Three electrons in a double well, in one dimension

Three electrons (ħ = m = 1) move in the continuum on the whole line, in the potential v(x) = −6/cosh²(x + 1.5) − 6/cosh²(x − 1.5). They have the softened Coulomb repulsion w(r) = 1/√(r² + 1). E is the lowest doublet, and E′ the lowest quartet.

Bounds, including those on v, orbital energies and Onsager's cost, are rounded outwards (lower ones down, upper ones up). Gaps and the percentage recovered come from the printed numbers.

Cutting the line at ±7 with Neumann conditions can only lower E, and v ≥ −0.001 outside. With one, two or three electrons out there, their repulsion dropped and the rest bounded as below, the energy is at least −8.854 − 0.001 = −8.855, −4.614 − 2 × 0.001 = −4.616 or −3 × 0.001 = −0.003. So a lower bound for |x| < 7 holds on the whole line, up to −8.855.

Inside the cuts, orbitals 1 to 5 have energies of at least −4.614, −4.570, −2.424, −1.950, −0.812. Dropping w gives E ≥ −2 × 4.614 − 4.570 = −13.798.

Onsager: w is positive definite, so the three electrons with countercharges 1.4 and 1.4 at −1.5 and 1.5 have energy ≥ 0, self-terms included. In place of their repulsion, v gains 1.4w(|x + 1.5|) + 1.4w(|x − 1.5|), at a cost of ½(3 + 1.4² + 1.4²)w(0) + 1.96w(3) ≤ 4.080. The new levels inside the cuts give E ≥ −2 × 2.868 − 2.820 − 4.080 = −12.636, recovering 75% of w's effect (about 1.54).

A preliminary trial state gives E ≤ −12.25. Bazley's inequality w ≥ P[P(w + c)⁻¹P]⁻¹P − c holds for any projection P and shift c > 0. If P keeps the orbital products with energy under the cutoff −12.25 + 3c, all others stay at or above −12.25, and a finite matrix gives the bound. Projected singly, the pairs in the orbitals (1,1,2), even or odd under exchange, would trade means for harmonic means:
pair | number | ⟨w⟩ | 1/⟨1/(w + 0.15)⟩ − 0.15
(1,1) even | 1 | 0.607 | 0.500
(1,2) odd | 1.5 | 0.606 − 0.271 ≈ 0.335 | 0.326
(1,2) even | 0.5 | 0.606 + 0.271 ≈ 0.877 | 0.858
First order is about −13.798 + 0.607 + 1.5 × 0.335 + 0.5 × 0.877 ≈ −12.250. The cutoff −11.8 keeps two doublets and gives −12.284. The best trial state's main configurations in the first eight orbitals have these uncertified weights.
orbitals | energy | in that matrix's lowest state | in the best trial state
(1,1,2) | −2 × 4.614 − 4.570 = −13.798 | 1.0000 | 0.9968
(1,2,3) | −4.614 − 4.570 − 2.424 = −11.608 | left out | 0.0017
(1,1,4) | −2 × 4.614 − 1.950 = −11.178 | left out | 0.0008
(1,2,5) | −4.614 − 4.570 − 0.812 = −9.996 | left out | 0.0004
all others | – | under 0.0005 | 0.0003

Rayleigh–Ritz with walls at ±7 gives upper bounds, and gaps are relative to w's effect, 1.54.
c | cutoff | Neumann states | lower | upper | gap | time
0.15 | −11.8 | 2 | −12.284 | −12.248 | 2.3% | 30 ms
0.3 | −11.35 | 6 | −12.272 | −12.252 | 1.3% | 30 ms
1 | −9.25 | 20 | −12.2612 | −12.2562 | 0.32% | 30 ms
2 | −6.25 | 100 | −12.25805 | −12.25740 | 0.042% | 40 ms
3 | −3.25 | 280 | −12.25770 | −12.25753 | 0.011% | 80 ms
5 | 2.75 | 1146 | −12.257596 | −12.257576 | 0.0013% | 0.68 s
So −12.257596 ≤ E ≤ −12.257576. The trial state has ⟨Σw⟩ ≈ 1.53 and largest natural occupations 1.999, 1.000, 0.001, under 0.001, with 1.50 and 1.50 electrons nearest to x = −1.5 and 1.5.

The same method encloses the other state.
state | bound without w (inside the cuts) | main orbitals and weight | lower | upper | minus E
lowest quartet | −11.608 | (1,2,3), 99% | −10.2165901 | −10.2165839 | [2.0409859, 2.0410121]

Other repulsions give:
w | E | E′ − E
0.1/√(r² + 1) | [−13.64240, −13.64238] | [2.17564, 2.17568]
0.25/√(r² + 1) | [−13.41058, −13.41055] | [2.15365, 2.15369]
0.5/√(r² + 1) | [−13.02514, −13.02507] | [2.11658, 2.11667]
1.5/√(r² + 1) | [−11.49472, −11.49448] | [1.96296, 1.96347]